From DQ towards DQG, one inequality at a time: diphosphorus (P₂) at 3.8 Å, (10e, 8o)

The bond is stretched from 1.89 to 3.8 Å. H is the Coulomb Hamiltonian of 10 electrons in the 8 natural orbitals of a ¹Ag CASSCF/cc-pVDZ solution, with 10 inner orbitals (3 ag, 1 b₂g, 1 b₃g, 3 b₁u, 1 b₂u, 1 b₃u) kept full. This finite model is defined by its integrals in double precision, and its lower bounds say nothing about the continuum.

Orbitals (D2h labels; main atomic weights):
1 (ag): mainly s (σ); P 3s 94%
2 (b₁u): mainly s (σ); P 3s 95%
3 (ag): σ; P 3p 100%
4 (b₂u), 5 (b₃u): π; P 3p 100%
6 (b₂g), 7 (b₃g): π*; P 3p 100%
8 (b₁u): σ*; P 3p 100%

The determinant Φ with occupations |22222000⟩ lies at −680.9981 hartree. E is H's lowest singlet eigenvalue, in millihartree (mEh) from there, and −E will be called the correlation energy. Starting from the DQ lower bound, how much does each short violated inequality of type G buy?

Energy bounds are rounded outwards (lower ones down, upper ones up). The gaps and percentages that follow come from the printed numbers.

⟨H⟩ is linear in the one- and two-electron density matrices (the moments), so its minimum under conditions that every state obeys is a lower bound, here certified in interval arithmetic. The minimizing moments are called the optimum. With annihilators a, occupations n = a†a and their total N, ⟨B†B⟩ ≥ 0 for any linear combination B of monomials aa (D), a†a† (Q) or a†a (G). The moments are spin-invariant, and obey the sum rules ⟨X(N − 10)⟩ = ⟨XS_z⟩ = 0 for X = 1 or a†a.

Full CI (176 ¹Ag functions) gives a state Ψ with the leading weights |22211110⟩ 0.119, |22222000⟩ 0.107, |22220200⟩ 0.089, |22202020⟩ 0.089, |22121101⟩ 0.079, |22112011⟩ 0.079 and occupations 2.000, 1.999, 1.256, 1.054, 1.054, 0.947, 0.947, 0.745. With such a weight, Φ may lie well above the Hartree–Fock determinant, which would make relative gaps look smaller. Ψ proves E ≤ −422.17 and is numerically exact, so a lower bound's gap to that is its own slack. DQ gives E ≥ −1720.9, a gap of 308% of the correlation energy, and DQG gives E ≥ −424.41 (0.53%, in 0.08 s). Each step below finds a few monomials that expose a violation in the last optimum, imposes the condition on all their combinations (a small block of its matrix), and minimizes again. Progress is given as a share of the way from DQ to DQG. Moments are uncertified, and those of the DQ optimum include the occupations 1.993, 1.988, 1.007, 1.000, 1.000, 1.000, 1.000, 1.012.

Step 1. The optimum violates G on orbitals 4, 5 [π] and 6, 7 [π*]. Take B₁ = a†₇↓a₆↓ and B₂ = a†₄↑a₅↑.
rounded mean of | Ψ | DQ
B₁†B₁ = n₆↓(1−n₇↓) = n₆↓ − n₆↓n₇↓ | 0.278 | 0.000
B₂†B₂ = (1−n₄↑)n₅↑ = n₅↑ − n₄↑n₅↑ | 0.278 | 0.000
B₁†B₂ = a†₆↓a₇↓a†₄↑a₅↑ = a†₄↑a†₆↓a₇↓a₅↑ | −0.224 | −0.500
In the last column B₁ has a mean square of about zero, which by Cauchy–Schwarz leaves no room for such a cross term. For B = B₁ + B₂, ⟨B†B⟩ = 0.000 + 0.000 − 2×0.500 = −1.000, against 0.108 in Ψ. Then E ≥ −1720.1, up by 0.8, and 0.1% of the way.

Step 2. The optimum violates G on orbitals 3 [σ], 5 [π], 6 [π*] and 8 [σ*]. Take B₁ = a†₈↓a₆↓ and B₂ = a†₃↑a₅↑.
rounded mean of | Ψ | after step 1
B₁†B₁ = n₆↓(1−n₈↓) = n₆↓ − n₆↓n₈↓ | 0.320 | 0.000
B₂†B₂ = (1−n₃↑)n₅↑ = n₅↑ − n₃↑n₅↑ | 0.219 | 0.000
B₁†B₂ = a†₆↓a₈↓a†₃↑a₅↑ = a†₃↑a†₆↓a₈↓a₅↑ | −0.209 | −0.495
In the last column B₁ has a mean square of about zero, which by Cauchy–Schwarz leaves no room for such a cross term. For B = B₁ + B₂, ⟨B†B⟩ = 0.000 + 0.000 − 2×0.495 = −0.990, against 0.121 in Ψ. Then E ≥ −1719.6, up by 0.5, and 0.1% of the way.

Step 3. The optimum violates G on orbitals 3 [σ], 4 [π], 7 [π*] and 8 [σ*]. Take B₁ = a†₈↓a₇↓ and B₂ = a†₃↑a₄↑.
rounded mean of | Ψ | after step 2
B₁†B₁ = n₇↓(1−n₈↓) = n₇↓ − n₇↓n₈↓ | 0.320 | −0.208
B₂†B₂ = (1−n₃↑)n₄↑ = n₄↑ − n₃↑n₄↑ | 0.219 | −0.210
B₁†B₂ = a†₇↓a₈↓a†₃↑a₄↑ = a†₃↑a†₇↓a₈↓a₄↑ | −0.209 | −0.754
The last column's −0.210 for B₂ is already impossible, and the cross term makes it worse. For B = B₁ + B₂, ⟨B†B⟩ = −0.208 − 0.210 − 2×0.754 = −1.926, against 0.121 in Ψ. Then E ≥ −1717.3, up by 2.3, and 0.3% of the way.

Step 4. The optimum violates G on orbitals 3 [σ] and 8 [σ*]. For B = a†₈↑a₃↑, B†B = n₃↑(1−n₈↑) = n₃↑ − n₃↑n₈↑ has the mean 0.529 in Ψ, but −0.483 in that optimum. Then E ≥ −1717.1, up by 0.2, and 0.3% of the way.

Step 5. The optimum violates G on orbitals 4, 5 [π] and 6, 7 [π*]. Take B₁ = a†₆↑a₅↑ and B₂ = a†₇↓a₄↓.
rounded mean of | Ψ | after step 4
B₁†B₁ = n₅↑(1−n₆↑) = n₅↑ − n₅↑n₆↑ | 0.420 | 0.028
B₂†B₂ = n₄↓(1−n₇↓) = n₄↓ − n₄↓n₇↓ | 0.420 | 0.028
B₁†B₂ = a†₅↑a₆↑a†₇↓a₄↓ = −a†₅↑a†₇↓a₆↑a₄↓ | −0.111 | −0.600
In the last column the cross term's size exceeds the Cauchy–Schwarz limit √(0.028×0.028) = 0.028. For B = B₁ + B₂, ⟨B†B⟩ = 0.028 + 0.028 − 2×0.600 = −1.144, against 0.618 in Ψ. Then E ≥ −1716.9, up by 0.2, and 0.3% of the way.

Step 6. The optimum violates G on orbitals 3 [σ], 5 [π], 6 [π*] and 8 [σ*]. Take B₁ = a†₅↓a₆↓ and B₂ = a†₃↑a₈↑.
rounded mean of | Ψ | after step 5
B₁†B₁ = (1−n₅↓)n₆↓ = n₆↓ − n₅↓n₆↓ | 0.366 | 0.197
B₂†B₂ = (1−n₃↑)n₈↑ = n₈↑ − n₃↑n₈↑ | 0.274 | −0.014
B₁†B₂ = a†₆↓a₅↓a†₃↑a₈↑ = −a†₃↑a†₆↓a₈↑a₅↓ | −0.102 | −0.495
The last column's −0.014 for B₂ is already impossible, and the cross term makes it worse. For B = B₁ + B₂, ⟨B†B⟩ = 0.197 − 0.014 − 2×0.495 = −0.807, against 0.436 in Ψ. Then E ≥ −1716.9, with no visible gain.

Step 7. The optimum violates G on orbitals 3 [σ], 4 [π], 7 [π*] and 8 [σ*]. Take B₁ = a†₄↓a₇↓ and B₂ = a†₃↑a₈↑.
rounded mean of | Ψ | after step 6
B₁†B₁ = (1−n₄↓)n₇↓ = n₇↓ − n₄↓n₇↓ | 0.366 | 0.403
B₂†B₂ = (1−n₃↑)n₈↑ = n₈↑ − n₃↑n₈↑ | 0.274 | 0.305
B₁†B₂ = a†₇↓a₄↓a†₃↑a₈↑ = −a†₃↑a†₇↓a₈↑a₄↓ | −0.102 | −0.670
In the last column the cross term's size exceeds the Cauchy–Schwarz limit √(0.403×0.305) = 0.351. For B = B₁ + B₂, ⟨B†B⟩ = 0.403 + 0.305 − 2×0.670 = −0.632, against 0.436 in Ψ. Then E ≥ −1716.8, up by 0.1, and 0.3% of the way.

Step 8. The optimum violates G on orbitals 4, 5 [π] and 6, 7 [π*]. Take B₁ = a†₄↑a₅↓ and B₂ = a†₇↑a₆↓.
rounded mean of | Ψ | after step 7
B₁†B₁ = (1−n₄↑)n₅↓ = n₅↓ − n₄↑n₅↓ | 0.220 | 0.299
B₂†B₂ = n₆↓(1−n₇↑) = n₆↓ − n₆↓n₇↑ | 0.220 | 0.296
B₁†B₂ = a†₅↓a₄↑a†₇↑a₆↓ = a†₅↓a†₇↑a₆↓a₄↑ | 0.111 | 0.502
In the last column the cross term's size exceeds the Cauchy–Schwarz limit √(0.299×0.296) = 0.297. For B = B₁ − B₂, ⟨B†B⟩ = 0.299 + 0.296 − 2×0.502 = −0.409, against 0.218 in Ψ. Then E ≥ −1716.7, up by 0.1, and 0.3% of the way.

Step 9. The optimum violates G on orbitals 3 [σ], 4 [π], 7 [π*] and 8 [σ*]. Take B₁ = a†₈↑a₇↓ and B₂ = a†₃↑a₄↓.
rounded mean of | Ψ | after step 8
B₁†B₁ = n₇↓(1−n₈↑) = n₇↓ − n₇↓n₈↑ | 0.270 | 0.322
B₂†B₂ = (1−n₃↑)n₄↓ = n₄↓ − n₃↑n₄↓ | 0.169 | 0.306
B₁†B₂ = a†₇↓a₈↑a†₃↑a₄↓ = a†₃↑a†₇↓a₈↑a₄↓ | 0.102 | 0.487
In the last column the cross term's size exceeds the Cauchy–Schwarz limit √(0.322×0.306) = 0.314. For B = B₁ − B₂, ⟨B†B⟩ = 0.322 + 0.306 − 2×0.487 = −0.346, against 0.235 in Ψ. Then E ≥ −1716.6, up by 0.1, and 0.3% of the way.

Step 10. The optimum violates G on orbitals 3 [σ], 5 [π], 6 [π*] and 8 [σ*]. Take B₁ = a†₆↑a₅↑, B₂ = a†₅↓a₆↓ and B₃ = a†₃↑a₈↑.
rounded mean of | Ψ | after step 9
B₁†B₁ = n₅↑(1−n₆↑) = n₅↑ − n₅↑n₆↑ | 0.420 | 0.482
B₂†B₂ = (1−n₅↓)n₆↓ = n₆↓ − n₅↓n₆↓ | 0.366 | 0.476
B₃†B₃ = (1−n₃↑)n₈↑ = n₈↑ − n₃↑n₈↑ | 0.274 | 0.359
B₁†B₂ = a†₅↑a₆↑a†₅↓a₆↓ = a†₅↑a†₅↓a₆↓a₆↑ | −0.338 | −0.354
B₁†B₃ = a†₅↑a₆↑a†₃↑a₈↑ = −a†₃↑a†₅↑a₈↑a₆↑ | 0.104 | −0.304
B₂†B₃ = a†₆↓a₅↓a†₃↑a₈↑ = −a†₃↑a†₆↓a₈↑a₅↓ | −0.102 | −0.413
For B = B₁ + B₂ + B₃, the last column gives ⟨B†B⟩ = 0.482 + 0.476 + 0.359 − 2×0.354 − 2×0.304 − 2×0.413 = −0.825, against 0.388 in Ψ. Then E ≥ −1715.8, up by 0.8, and 0.4% of the way.

Some later steps, taken in the same way:
step | type | the block's lowest eigenvalue | E ≥ | of the way | gap over −E
15 | G | −0.30 | −1664.2 | 4.4% | 294%
20 | G | −0.28 | −1580.9 | 11% | 274%
30 | G | −0.094 | −1535.9 | 14% | 264%
40 | G | −0.087 | −1533.4 | 14% | 263%

At step 10, withdrawing the block of step 1, 2, 3, 4, 5, 6, 7, 8, 9 or 10 would cost 0.3, under 0.1, 0.6, under 0.1, under 0.1, under 0.1, under 0.1, 0.5, under 0.1 or 0.8 mEh. After step 40, the whole matrix still has an eigenvalue of −1.8 in G.